Weighted cluster bounds for the spinless model with two repulsions on the square lattice at n = 1/2

Spinless fermions move on an infinite two-dimensional lattice. The bond vectors, in the lattice basis, are of two types:
  α: (1,0), (0,1), with t = 1, V = 1
  β (farther pairs): (1,1), (1,−1), with t = 0, V = 0.75
Each site has eight bonds.

  H = Σ_bonds [−t T_ij + V q_i q_j],

with T_ij = c†_i c_j + h.c. and q_i = n_i − ½. There are n = 1/2 fermions per site, and e is the ground-state energy per site. How well do clusters of 2 to 14 sites bound e from below?

Bounds are rounded outwards (lower ones down, upper ones up). Unless stated otherwise, gaps and percentages come from the printed numbers.

Single bonds. First write H as a sum of two-site operators h.
  α, 2 per cell: h = −T_12 + q_1 q_2. With N = 0 to 2 fermions the lowest levels are 0.25, −1.25 and 0.25.
  β, 2 per cell: h = 0.75 q_1 q_2. The levels are 0.1875, −0.1875 and 0.1875.
The minima add, so e ≥ 2 × (−1.25) + 2 × (−0.1875) = −2.8750.

Upper bounds come from trial states. Uncorrelated sites, filled at random, have energy 0. A Hartree–Fock state in a doubled cell (densities that differ by up to 0.16 on equivalent sites) gives e ≤ −0.8945. Separate strips holding 17/20 of the bonds, in matrix-product states of bond dimension 50, give e ≤ −0.8557. A gap is the distance from a lower bound to −0.8945, relative to the energy 0.8945 gained over the uncorrelated sites.

Anderson's clusters. Averaging a ground state over the lattice's symmetries keeps its energy and gives equivalent terms equal means. So if a cluster operator h has the same total coefficient, for each type of term, as one cell of H, then e = ⟨h⟩, which is at least the lowest level λ of h over all sectors of particle number. Particle–hole symmetry makes a chemical potential unnecessary. A cluster's means refer to the lowest state of h, or to a mixture if there are several. The table gives the lower bound on e when each total is shared equally, and when the shares are optimized. Sites are named by position, so 10 is the site at (1,0).
row | sites | shape | bonds | largest sector | equal weights | optimized | gap | seconds
(a) | 00 01 10 | triangle | 2α 1β | 3 | −1.6698 | −1.6698 | 87% | <0.1
(b) | 00 01 10 11 | complete graph | 4α 2β | 6 | −1.2578 | −1.2578 | 41% | <0.1
(c) | 00 01 02 10 11 | five triangles | 5α 3β | 10 | −1.3078 | −1.1864 | 33% | <0.1
(d) | 00 01 02 10 11 12 | eight triangles | 7α 4β | 20 | −1.2812 | −1.1672 | 30% | <0.1
(e) | 01 02 10 11 12 20 21 | ten triangles | 8α 6β | 35 | −1.1479 | −1.0851 | 21% | <0.1
(f) | 00 01 02 10 11 12 21 | ten triangles | 8α 6β | 35 | −1.2504 | −1.1303 | 26% | 0.2
(g) | 00 01 02 10 11 12 20 21 | 13 triangles | 10α 7β | 70 | −1.1781 | −1.0717 | 20% | 0.3
(h) | 00 01 02 10 11 12 20 21 22 | 16 triangles | 12α 8β | 126 | −1.1107 | −1.0467 | 17% | 0.1
(i) | 01 02 03 10 11 12 13 21 22 23 | 18 triangles | 13α 10β | 252 | −1.1362 | −1.0397 | 16% | 0.8
(j) | 00 01 02 03 10 11 12 13 20 21 22 23 | 24 triangles | 17α 12β | 924 | −1.1275 | −1.0316 | 15% | 1
(k) | 01 02 03 10 11 12 13 20 21 22 23 30 31 32 | 30 triangles | 20α 16β | 3432 | −1.0713 | −0.9997 | 12% | 4
With equal weights (c), (d), (g), (i) and (j) each lose to some smaller cluster. Optimized, (h) with 9 sites beats every equal-weight row.

Number the sites as listed, from 1. Row (c) has bonds α 12 14 23 25 45, β 15 24 35. Its optimized weights round to
  h = −0.58 T_12 − 0.47 T_14 − 0.01 T_23 − 0.48 T_25 − 0.46 T_45 + 0.1 q_1 q_2 + 0.09 q_1 q_4 + 0.78 q_2 q_3 + 0.79 q_2 q_5 + 0.24 q_4 q_5 + 0.39 q_1 q_5 + 0.47 q_2 q_4 + 0.64 q_3 q_5.
With 0, 1, 2, … fermions the lowest levels are about 0.87, −0.93, −1.188, −1.188, −0.93, 0.87. The proved minimum gives e ≥ −1.1878. A separate certificate, not shown, has less rounded coefficients, and its own minimum over all particle numbers gives −1.1864.

Row (d) has bonds α 12 14 23 25 36 45 56, β 15 24 26 35. Its optimized weights round to
  h = −(T_12 + T_23 + T_45 + T_56)/4 − 0.5(T_14 + T_36)/2 − 0.5 T_25 + 1.32(q_1 q_2 + q_2 q_3 + q_4 q_5 + q_5 q_6)/4 + 0.01(q_1 q_4 + q_3 q_6)/2 + 0.67 q_2 q_5 + 1.5(q_1 q_5 + q_2 q_4 + q_2 q_6 + q_3 q_5)/4.
The levels are about 0.87, −0.78, −1.08, −1.171, −1.08, −0.78, 0.87. The proved minimum gives e ≥ −1.1708. A separate certificate with less rounded coefficients gives −1.1672.

Row (h) has bonds α 12 14 23 25 36 45 47 56 58 69 78 89, β 15 24 26 35 48 57 59 68. In its certificate, h is the sum over rows of the coefficient times the average of the operators.
operators | equal share | mean at equal shares (uncertified) | optimized coefficient, rounded
T_ij on α bonds, total −2:
  T_12, T_14, T_23, T_36, T_47, T_69, T_78, T_89 | 2/3 | 0.55 | −0.86
  T_25, T_45, T_56, T_58 | 1/3 | 0.29 | −1.14
q_i q_j on α bonds, total 2:
  q_1 q_2, q_1 q_4, q_2 q_3, q_3 q_6, q_4 q_7, q_6 q_9, q_7 q_8, q_8 q_9 | 2/3 | −0.08 | 0.59
  q_2 q_5, q_4 q_5, q_5 q_6, q_5 q_8 | 1/3 | −0.05 | 1.41
q_i q_j on β bonds, total 1.5:
  q_1 q_5, q_3 q_5, q_5 q_7, q_5 q_9 | 1/2 | −0.05 | 0.95
  q_2 q_4, q_2 q_6, q_4 q_8, q_6 q_8 | 1/2 | −0.01 | 0.55
The levels are about 0.87, −0.61, −0.83, −1.014, −1.047, −1.047, −1.014, −0.83, −0.61, 0.87. The proved minimum gives e ≥ −1.0467. Equal weights let ⟨T_12⟩ exceed ⟨T_25⟩ by 0.26, and the optimum brings both to about 0.45.

Reweighting (h) gains 0.0640, or 30% of its gap at equal weights. By the unrounded bounds of separate runs, reweighting only T_ij gives 64% of that gain and only q_i q_j gives 28%.

The gap 0.1522 of (h) splits among the terms of H by the difference of their uncertified means:
term | coefficient per site | mean in the bound | in the best trial state | part of the gap
T_ij on α bonds | −2 | 0.4523 | 0.4036 | 0.097
q_i q_j on α bonds | 2 | −0.0674 | −0.0469 | 0.041
q_i q_j on β bonds | 1.5 | −0.0049 | 0.0042 | 0.014

Result: −0.9997 ≤ e ≤ −0.8945, a gap of 12%. The lower bound comes from row (k), by a separate certificate that is not shown.